Choosing N-representability conditions beyond P, Q and G: one C–C σ and one π bond and one Si–C σ bond of silylacetylene with its C2–Si bond stretched to 2.80 Å

Silylacetylene (C₂H₄Si, SMILES C#C[SiH3], with its heavy atoms numbered from the left), with its C2–Si bond stretched from 1.85 to 2.80 Å. Bond lengths in Å: C1–C2 1.20. We keep 6 electrons in 6 atom-centred combinations of RHF/def2-SVP orbitals, and freeze the other 24. They are 1 = sp(C1→C2), 2 = sp(C2→C1), 3 = sp(C2→Si), 4 = p(Si→C2), 5 = pz(C1), 6 = pz(C2).

H = Σ h_pq E_pq + ½ Σ (pq|rs)(E_pq E_rs − δ_qr E_ps), where E_pq = a_p†a_q + b_p†b_q, and a and b annihilate up and down electrons. Our bounds are for this finite model, defined by these rounded integrals, with h_pq = h_qp, (pq|rs) = (qp|rs) = (rs|pq) and all others zero. Repulsion integrals under 3 were replaced by their mean field. All energies are in millihartree.
h11 = −2512, h22 = −2728, h33 = −2521, h44 = −1272, h55 = −2185, h66 = −2528, h12 = −808, h13 = 60, h14 = −50, h23 = −42, h24 = −12, h34 = −154, h56 = −139
(11|11) = 857, (11|22) = 597, (11|33) = 366, (11|44) = 167, (11|55) = 636, (11|66) = 443, (22|22) = 862, (22|33) = 527, (22|44) = 203, (22|55) = 438, (22|66) = 644, (33|33) = 642, (33|44) = 273, (33|55) = 287, (33|66) = 545, (44|44) = 398, (44|55) = 147, (44|66) = 220, (55|55) = 618, (55|66) = 355, (66|66) = 624
(12|12) = 15, (13|13) = 30, (15|15) = 92, (16|16) = 5, (23|23) = 16, (25|25) = 4, (26|26) = 92, (34|34) = 10, (35|35) = 4, (36|36) = 70, (56|56) = 7
(11|12) = 9, (11|13) = −92, (11|14) = −6, (11|23) = −10, (11|24) = 15, (11|34) = 5, (11|56) = −4, (22|12) = 10, (22|13) = −21, (22|23) = −15, (22|24) = 24, (22|56) = −4, (33|12) = −18, (33|13) = 55, (33|23) = −21, (33|24) = 4, (33|34) = 8, (33|56) = −20, (44|12) = −5, (44|13) = 22, (44|23) = −10, (44|24) = −8, (44|34) = 3, (44|56) = −3, (55|13) = −63, (55|14) = −4, (55|24) = 9, (55|34) = 5, (55|56) = −11, (66|12) = −4, (66|13) = 13, (66|23) = 5, (66|24) = 12, (66|34) = 4, (66|56) = −11
(12|13) = −7, (12|56) = 7, (13|23) = −5, (13|56) = −4, (15|16) = 9, (15|25) = 8, (15|26) = 31, (15|35) = −16, (15|36) = 10, (16|25) = 3, (16|26) = 8, (16|36) = 8, (25|26) = 10, (25|36) = 3, (26|35) = −10, (26|36) = 47, (35|36) = −11

How cheaply can we bound the energy E of the lowest singlet to within 0.5? The variational 2-RDM (two-electron reduced density matrix) lower bound, or bootstrap, is a semidefinite program. Its unknowns are the one- and two-body moments (expectation values), and it minimizes ⟨H⟩ under conditions that the true state meets. The moments that it finds, the minimizer, need not be those of any state. They can be taken real, and averaged over spin rotations and the changes of orbitals' signs that leave H unchanged. We start with the sum rules ⟨N⟩ = 6, ⟨E_pq N⟩ = 6⟨E_pq⟩ and ⟨S²⟩ = 0, and with ⟨O†O⟩ ≥ 0 for every O that removes two electrons (the P condition), adds two (Q) or moves one (G). At each step we try further conditions, going on to larger ones, up to a limit, if none gains much. We shortlist them by their results, and from that list keep the cheapest that meets the target, or else the cheapest that gains at least two thirds as much as the best.

For orbital 1, say, α1 = a1†a1, β1 = b1†b1, α1′ = 1 − α1, n1 = E11, q1 = n1 − 1, S1 is its spin, and s1 projects on single occupation. A configuration lists the number of electrons in each orbital. The upper bound comes from a trial state, here the lowest singlet eigenvector, at −10060.75. Its main configurations, with their weights rounded down, are 111111 19.3%, 112011 14.1%, 021111 8.2%, 201111 8.0%, 202011 6.6%, 022011 5.4%. Numbers are computed in floating point unless they are called proved. Proved bounds are rounded outwards. Unproved energies and gains can be off by 1 in their last digit, as we round them so that they add up. Working uses the printed numbers, an expectation value given without working uses the unrounded moments, and a 0 may be a small number rounded.

Step 1. P, Q and G give −10067.59, which leaves a gap of 6.84. We show a few of the moments, rounded, in units of 10⁻⁴. We mostly pick ones that differ a lot from the trial state's, or that a test below depends on.
moment | meaning | trial state | minimizer
s4 | p(Si→C2) singly occupied | 5468 | 5565
q3q4 | excess electrons in sp(C2→Si) times excess electrons in p(Si→C2) | −4515 | −4446
S1·S3 | spin correlation of sp(C1→C2) and sp(C2→Si) | 9 | 96
S2·S4 | spin correlation of sp(C2→C1) and p(Si→C2) | 5 | 95
E32 | an electron from sp(C2→C1) to sp(C2→Si) | 110 | 136
E63² | a pair from sp(C2→Si) to pz(C2) | −152 | −276
E53E54 | electrons from sp(C2→Si) to pz(C1) and from p(Si→C2) to pz(C1) | −70 | −338
Against the trial state, the minimizer changes the terms of H that move no electrons by −10.5. Among the others, it saves most on moving an electron from sp(C2→C1) to sp(C2→Si) (−1.3), then a pair from sp(C2→Si) to pz(C2) (−0.9), then two electrons from sp(C2→Si) to pz(C1) and pz(C2) (−0.6).

Erdahl's T1 condition is ⟨O†O + OO†⟩ ≥ 0 for any sum O of products of three annihilators. The three-body terms cancel. T2 is like T1, but for products of a creator followed by two annihilators. The negative eigenvalues of the whole T1 matrix, over spin orbitals, add up to −1381 in those units, with most weight on products of the orbitals 346 (9%), 345 (7%), 356 (6%) and 344 (6%). Those of T2 add up to −6745, led by 6†34 (4%), 5†34 (4%), 3†34 (3%) and 4†56 (3%).

To find the numbered tests, we scan thousands of simple inequalities at the minimizer, and pick a few that it breaks, favouring short ones with a large estimated gain. For contrast, we sometimes add one that it meets.

(1) W = 8 S3·S4 + 3 S3·S5 vanishes unless sp(C2→Si) has an unpaired electron. If only orbital 4 has one too, W ≥ −6, and if only 5 has, W ≥ −9/4. If both have, W is 11/4 in the quartet and −25/4 or ¾ in the doublets. So W ≥ −(25/4) s3.
⟨(25/4) s3 + 8 S3·S4 + 3 S3·S5⟩ = (25/4)(5504) + 8(−4121) + 3(−406) = 214, so it holds. The trial state gives 716.

(2) X = β3 + α4 + β4 − 1 takes integer values, so X(X − 1) ≥ 0.
⟨½X(X − 1)⟩ = ⟨1 − β3 − α4 − β4 + β3α4 + β3β4 + α4β4⟩ = 10000 − 6856 − 3155 − 3155 + 2768 + 20 + 373 = −5, which is impossible. The trial state gives 8.7.

(3) This tests the amplitude for moving two electrons from sp(C2→Si) and p(Si→C2) to pz(C1) with the T1 operators u = a3a4b4 and v = a4a5b5, writing (u,v) for ⟨u†v + vu†⟩.
(u,u) = ⟨α3α4β4 + α3′α4′β4′⟩ = ⟨1 − α3 − α4 − β4 + α3α4 + α3β4 + α4β4⟩ = 10000 − 6856 − 3155 − 3155 + 20 + 2768 + 373 = −5, which is already impossible
(v,v) = ⟨α4α5β5 + α4′α5′β5′⟩ = ⟨1 − α4 − α5 − β5 + α4α5 + α4β5 + α5β5⟩ = 10000 − 3155 − 5118 − 5118 + 1644 + 1405 + 1844 = 1502
(u,v) = ⟨−a5†b5†b4a3⟩ = 169
For O = 13u − v, (O,O) = 169(−5) + 1502 − 26(169) = −3737, which is impossible. The trial state gives 2126. Mixing in 3737/5863 ≈ 64% of the trial state would repair it, so alone it can close at most that much of the gap.

Braces limit O to some orbitals. Three sets in braces give the orbitals for each of O's three factors. Doublet or quartet limits O to that spin. We can ask that a few orbitals have a positive reduced density matrix, with only the electron numbers and spins that the other orbitals can complete. Its higher moments are new unknowns, shared with any other condition on those orbitals. Occupation probabilities are only the diagonal of a density matrix: each pattern of up and down electrons on the orbitals gets a nonnegative probability.
A condition's cost is its number of Lagrange multipliers: one for an equation or inequality, and r(r + 1)/2 for each spin block with r rows, which makes 2034 for P, Q and G. Its least eigenvalue is that of its matrix at the current minimizer, in the moments' units, with a row for each distinct product of operators. Its gain is the rise in the bound when we add it and solve again. A density matrix has a row for each allowed state. Higher moments are chosen to make the least eigenvalue as large as possible, even where kept conditions share them.
To search for good orbitals for a type of condition, we estimate the gains of many choices, solve with up to three of the most promising, and list the best. Other candidates may just take the orbitals of a numbered test. In all we solve with 20 conditions, and list 10.
condition | cost | least eigenvalue | gain
(3) alone | 1 | – | 0.50
density matrix of {3,4} | 15 | −1.5 | 0.07
T1 on {4}{3,5}{4,5} | 16 | −24 | 0.52
(2) for every choice of orbitals | 30 | – | 0.06
occupation probabilities of {3,4,5} | 36 | −0.34 | 0.06
T1 on {3,4,5} | 37 | −26 | 0.56
quartet T2 on {3,4,5} | 45 | −26 | 0.89
density matrix of {3,4,6} | 105 | −3.9 | 1.67
(1) for every choice of orbitals | 120 | – | 0.00
T2 on {3,5,6}†{4}{3,4,6} | 141 | −38 | 0.86
We keep the density matrix of {3,4,6}, and the gap falls to 5.17.

Step 2.
moment | meaning | trial state | minimizer
S1·S2 | spin correlation of sp(C1→C2) and sp(C2→C1) | −3997 | −4098
S1·S3 | spin correlation of sp(C1→C2) and sp(C2→Si) | 9 | 109
S2·S4 | spin correlation of sp(C2→C1) and p(Si→C2) | 5 | 104
E32 | an electron from sp(C2→C1) to sp(C2→Si) | 110 | 111
E41E32 | electrons from sp(C1→C2) to p(Si→C2) and from sp(C2→C1) to sp(C2→Si) | 55 | 175

The negative eigenvalues of T1 add up to −1036, led by 345 (7%), 346 (7%), 126 (6%) and 123 (5%). Those of T2 add up to −4838, led by 3†46 (3%), 4†34 (3%), 4†35 (2%) and 3†34 (2%).

(4) This tests the amplitude for moving two electrons from sp(C1→C2) and sp(C2→C1) to sp(C2→Si) and p(Si→C2) with the T1 operators u = a1a2a6, v = a3a4a6 and w = a1a3a5.
(u,u) = ⟨α1α2α6 + α1′α2′α6′⟩ = ⟨1 − α1 − α2 − α6 + α1α2 + α1α6 + α2α6⟩ = 0
(v,v) = ⟨α3α4α6 + α3′α4′α6′⟩ = ⟨1 − α3 − α4 − α6 + α3α4 + α3α6 + α4α6⟩ = 3
(w,w) = ⟨α1α3α5 + α1′α3′α5′⟩ = ⟨1 − α1 − α3 − α5 + α1α3 + α1α5 + α3α5⟩ = 2501
(u,v) = ⟨a3†a4†a2a1⟩ = −9
(u,w) = ⟨a2†a6†a5a3⟩ = 90
(v,w) = ⟨−a4†a6†a5a1⟩ = 18
For O = 20u + 15v − w, (O,O) = 400(0) + 225(3) + 2501 + 600(−9) − 40(90) − 30(18) = −6364, which is impossible. The trial state gives 720.

T2′ extends T2 by letting each of its two squares add its own single annihilators, on any of the same orbitals, to O.
We solve with 30 conditions, and list 12.
condition | cost | least eigenvalue | gain
(4) with any coefficients | 6 | −11 | 0.41
density matrix of {1,2} | 15 | 0.03 | 0.00
T1 on {1,2,3} | 37 | −6.4 | 0.09
quartet T2 on {1,2,6} | 45 | −4.8 | 0.06
quartet T2 on {3,4,5} | 45 | −4.6 | 0.02
T2 on {5,6}†{3,4}{2,3,4} | 157 | −25 | 0.20
T1 on {1,2,3,4} | 220 | −27 | 0.86
T1 on {4,5}{1,4,5}{2,3,6} | 345 | −16 | 0.71
T2′ on {2,3,4}†{2}{1,3,4} | 396 | −17 | 0.37
density matrix of {1,2,3,4} | 860 | −1.1 | 2.25
T1 on {1,2,3,5,6} | 875 | −21 | 1.91
T2′ on {2,3,4}†{1,2}{1,3,4} | 981 | −26 | 0.97
The last addition has cut the gain of quartet T2 on {3,4,5} from 0.89 to 0.02. We keep the density matrix of {1,2,3,4}, and the gap falls to 2.92.

Step 3.
moment | meaning | trial state | minimizer
S2·S3 | spin correlation of sp(C2→C1) and sp(C2→Si) | −12 | −64
S2·S4 | spin correlation of sp(C2→C1) and p(Si→C2) | 5 | 55
S3·S5 | spin correlation of sp(C2→Si) and pz(C1) | −319 | −393
E32 | an electron from sp(C2→C1) to sp(C2→Si) | 110 | 120
E61E52 | electrons from sp(C1→C2) to pz(C2) and from sp(C2→C1) to pz(C1) | 160 | 232

The negative eigenvalues of T1 add up to −491, led by 356 (7%), 456 (7%), 346 (5%) and 123 (5%). Those of T2 add up to −2603, led by 5†56 (3%), 6†56 (3%), 3†46 (3%) and 4†35 (3%).

(5) This tests the amplitude for moving two electrons from sp(C1→C2) and sp(C2→C1) to pz(C1) and pz(C2) with the T1 operators u = a1a2a3 and v = a3a5a6.
(u,u) = ⟨α1α2α3 + α1′α2′α3′⟩ = ⟨1 − α1 − α2 − α3 + α1α2 + α1α3 + α2α3⟩ = 10000 − 5055 − 4938 − 6851 + 6 + 3507 + 3332 = 1
(v,v) = ⟨α3α5α6 + α3′α5′α6′⟩ = ⟨1 − α3 − α5 − α6 + α3α5 + α3α6 + α5α6⟩ = 10000 − 6851 − 5111 − 4892 + 3463 + 3370 + 24 = 3
(u,v) = ⟨a5†a6†a2a1⟩ = −8
For O = u + v, (O,O) = 1 + 3 + 2(−8) = −12, which is impossible. The trial state gives 1.4.

We solve with 15 conditions, and list 7.
condition | cost | least eigenvalue | gain
(5) alone | 1 | – | 0.43
(5) with any coefficients | 3 | −5.8 | 0.44
density matrix of {1,2,5} | 105 | −0.54 | 0.43
T2 on {5,6}†{3,4}{1,3,4} | 157 | −20 | 0.12
T1 on {3,4,5,6} | 220 | −26 | 0.23
quartet T2 on {3,4,5,6} | 300 | −25 | 0.22
T1 on {1,2,3,5,6} | 875 | −13 | 1.04
We keep T1 on {1,2,3,5,6}, and the gap falls to 1.88.

Step 4.
moment | meaning | trial state | minimizer
S1·S3 | spin correlation of sp(C1→C2) and sp(C2→Si) | 9 | 46
S2·S3 | spin correlation of sp(C2→C1) and sp(C2→Si) | −12 | −51
S2·S4 | spin correlation of sp(C2→C1) and p(Si→C2) | 5 | 42
E32 | an electron from sp(C2→C1) to sp(C2→Si) | 110 | 123
E63² | a pair from sp(C2→Si) to pz(C2) | −152 | −186
Against the trial state, the minimizer changes the terms of H that move no electrons by −3.76. Among the others, it saves most on moving an electron from sp(C2→C1) to sp(C2→Si) (−0.52), then a pair from sp(C2→Si) to pz(C2) (−0.23), then two electrons from sp(C2→C1) and sp(C2→Si) to pz(C2) (−0.20).

The negative eigenvalues of T1 add up to −309, led by 345 (8%), 346 (7%), 335 (7%) and 446 (6%). Those of T2 add up to −1798, led by 3†46 (4%), 4†35 (4%), 5†56 (4%) and 6†56 (4%).

A triangle inequality says that the probabilities of an occupation pattern on three spin orbitals and of its opposite have a nonnegative sum.
We solve with 11 conditions, and list 5.
condition | cost | least eigenvalue | gain
quartet T2 on {3,4,5,6} | 300 | −21 | 0.10
all triangle inequalities | 440 | 5.0 | 0.00
T2 on {3,4}†{5,6}{1,2,3,4} | 664 | −22 | 0.16
density matrix of {2,3,5,6} | 860 | −0.41 | 0.76
T1 on {2,3,4,5,6} | 875 | −27 | 0.29
We keep the density matrix of {2,3,5,6}, and the gap falls to 1.12.

Step 5.
moment | meaning | trial state | minimizer
S1·S3 | spin correlation of sp(C1→C2) and sp(C2→Si) | 9 | 27
S2·S3 | spin correlation of sp(C2→C1) and sp(C2→Si) | −12 | −32
S2·S4 | spin correlation of sp(C2→C1) and p(Si→C2) | 5 | 24
E31 | an electron from sp(C1→C2) to sp(C2→Si) | 266 | 272
E32 | an electron from sp(C2→C1) to sp(C2→Si) | 110 | 122

The negative eigenvalues of T1 add up to −176, led by 126 (9%), 345 (9%), 346 (6%) and 125 (6%). Those of T2 add up to −768, led by 6†34 (4%), 3†46 (3%), 5†12 (3%) and 5†34 (3%).

We solve with 28 conditions, and list 11.
condition | cost | least eigenvalue | gain
occupation probabilities of {1,2,5} | 36 | 0.35 | 0.00
density matrix of {1,2,5} | 105 | 0.04 | 0.16
T1 on {3,4,5,6} | 220 | −4.4 | 0.00
quartet T2 on {3,4,5,6} | 300 | −3.5 | 0.00
T2′ on {1,2,3} | 606 | 1.9 | 0.00
density matrix of {1,2,3,5} | 860 | −0.10 | 0.67
T1 on {1,2,4,5,6} | 875 | −6.0 | 0.07
quartet T2 on {1,2,4,5,6} | 1275 | −3.7 | 0.09
T2 on {2,3,4,5,6}†{4,6}{3,5,6} | 1865 | −4.2 | 0.01
all of T1 | 2695 | −14 | 0.44
T2′ on {3,4,5,6}†{1,4,5,6}{2,4,5,6} | 6280 | −7.3 | 0.07
We keep the density matrix of {1,2,3,5}, and the gap falls to 0.45.

These five additions cost 3560, and meet the target. Leaving out each addition in turn would lose 0.12, 0.62, 0.06, 0.94 and 0.67. For comparison, P, Q and G would leave 1.28 with all of T1 at a cost of 2695, or 0.15 with all of T2′ at a cost of 30201.

For the conditions that we kept, the Lagrange multipliers write H as a constant plus terms with nonnegative expectation values (a sum-of-squares certificate, too long to print). Rounding them and the trial state, checking in exact arithmetic and rounding the result outwards proves −10061.21 ≤ E ≤ −10060.74.
Evaluating the certificate in the trial state shows where the remaining gap is, rounded so as to add up: 0.01 in P, 0.02 in Q, 0.18 in G, 0.06 in the density matrix of {3,4,6}, 0.02 in the density matrix of {1,2,3,4}, 0.13 in T1 on {1,2,3,5,6}, 0.02 in the density matrix of {2,3,5,6} and 0.01 in the density matrix of {1,2,3,5}.